Quantum bond vibrations in an acyclic C₁₃H₁₅⁻ skeleton

In a Su–Schrieffer–Heeger model without Coulomb terms, 14 π electrons in all, each of spin ½, move on 13 carbon atoms, bonded along 1–2–3–4–5–6–7–8–9–10, 5–13, 8–11–12. The one-electron matrix h has −t on each of the 12 bonds, and each t is the coordinate of its own untruncated oscillator, with the potential (t − 1)²/κ and the quantum ω. In units of an unstrained bond's hopping, κ = 1 and ω = 0.2. Enclose the ground energy E, counted from the free oscillators' zero-point energy.

Bounds are rounded outwards (lower ones down, upper ones up), and both terms of a bond's energy are rounded so as to lower it. The tables' gaps come from the printed numbers.

At t = 1, det(x + h) = x(x − 1)(x + 1)(x¹⁰ − 11x⁸ + 42x⁶ − 65x⁴ + 36x² − 5). The occupied Hückel levels are −2.105, −1.872, −1.456, −1.000, −0.859, −0.453, 0, which before rounding give −15.492. A Lewis structure that doubles 1–2, 3–4, 5–13, 7–8, 9–10, 11–12, at t = 2, gives E ≤ −6·3 = −18.

At any geometry the electrons' energy is at least −tr|X| + μ, with X = h − μ, and tr|X| ≤ tr(A + XA⁻¹X)/2 for every matrix A > 0. That is quadratic in the t's, so H lies above a set of softened harmonic oscillators. For μ = 0 and a diagonal A, each atom adds −A/2. A bond gains −ct², with c the mean of 1/A on its two atoms, and its ground energy is −c/(1 − κc) + (ω/2)(√(1 − κc) − 1).
A = 2.4, as in McClelland's bound, gives E ≥ −13·1.2 − 12(0.7143 + 0.0237) = −24.456. Better, take A = 1.9 on the four atoms with one bond, 2.4 on the seven atoms with two bonds and 2.9 on the two atoms with three bonds:
three bonds of type 1–2: c = 215/456, 1 − κc = 241/456, energy −0.8922 − 0.0274
one bond of type 1–3: c = 240/551, 1 − κc = 311/551, energy −0.7718 − 0.0249
three bonds of type 2–2: c = 5/12, 1 − κc = 7/12, energy −0.7143 − 0.0237
five bonds of type 2–3: c = 265/696, 1 − κc = 431/696, energy −0.6149 − 0.0214
So E ≥ −(4·1.9 + 7·2.4 + 2·2.9)/2 − 3·0.9196 − 1·0.7967 − 3·0.738 − 5·0.6363 = −24.051.

From above, relaxing the bonds to t = 1 + κp, with p the bond order, moves the levels to −3.31, −2.98, −2.42, −1.88, −1.61, −1.07, 0, at an elastic cost of 5.577. From the unrounded levels, that determinant gives E ≤ −20.959, and mixing in states with one phonon and one electron–hole pair gives E ≤ −21.048 (20 ms). The unrounded levels' HOMO–LUMO gap goes from 0.453 to 1.068. The tables give upper minus lower bound relative to the upper bound's gain over Hückel, here 5.556. The choice A = |X|, with μ at the Fermi level, makes the inequality exact at one geometry. At the relaxed one its diagonal is 1.81, 2.28, 2.15, 2.12, 2.55, 2.01, 2.18, 2.28, 2.28, 1.75, 2.28, 1.75, 1.61. The first two rows are worked above, and each later bound is a separate certificate with a full matrix A.
A | E ≥ | gap
a number | −24.456 | 61%
by number of bonds | −24.051 | 54%
|X| with every t ≈ 1.64 | no bound: the oscillators are unstable | undefined
|X| at the relaxed geometry | −21.516 | 8.4%
optimized (20 ms) | −21.464 | 7.5%

At the relaxed geometry the comparison potential touches the true one and is convex, so for classical nuclei that geometry is the global minimum (to 10⁻⁶ in energy). The optimized A leaves frequencies of 0.40, 0.45, 0.48, 0.48, 0.52, 0.58, 0.65, 0.71, 0.73, 0.75, 0.77, 0.78 times ω. Against the determinant it loses 0.505, 6.7% of that in the potential's minimum and 93.3% in zero-point energy, while the phonon admixture gains 0.089. Uncertified:
bonds | Hückel p | relaxed t | mean t in the lower bound
1–2 | 0.88 | 1.94 | 1.90
2–3 | 0.48 | 1.35 | 1.38
3–4 | 0.80 | 1.89 | 1.83
4–5 | 0.43 | 1.33 | 1.36
5–6 | 0.47 | 1.41 | 1.41
5–13 | 0.75 | 1.84 | 1.79
6–7 | 0.72 | 1.75 | 1.73
7–8 | 0.56 | 1.56 | 1.54
8–9, 8–11 | 0.48 | 1.43 | 1.43
9–10, 11–12 | 0.85 | 1.88 | 1.87

one change | range of relaxed t | E ≥, relaxed A | E ≥, optimized A | E ≤ | gap
ω = 0.03 | as above | −21.044 | −21.042 | −20.974 | 1.2%
ω = 0.3 | as above | −21.794 | −21.693 | −21.087 | 11%
ω = 0.5 | as above | −22.350 | −22.126 | −21.155 | 17%
ω = 1 | as above | −23.740 | −23.114 | −21.294 | 31%
κ = 0.1 | 1.04 to 1.09 | −16.102 | −16.101 | −16.041 | 11%
κ = 0.2 | 1.08 to 1.18 | −16.708 | −16.704 | −16.592 | 10%
κ = 0.3 | 1.12 to 1.27 | −17.311 | −17.303 | −17.144 | 9.6%
κ = 1.2 | 1.37 to 2.13 | unstable | −22.651 | −22.176 | 7.1%
κ = 1.5 | 1.43 to 2.43 | unstable | −24.438 | −23.879 | 6.7%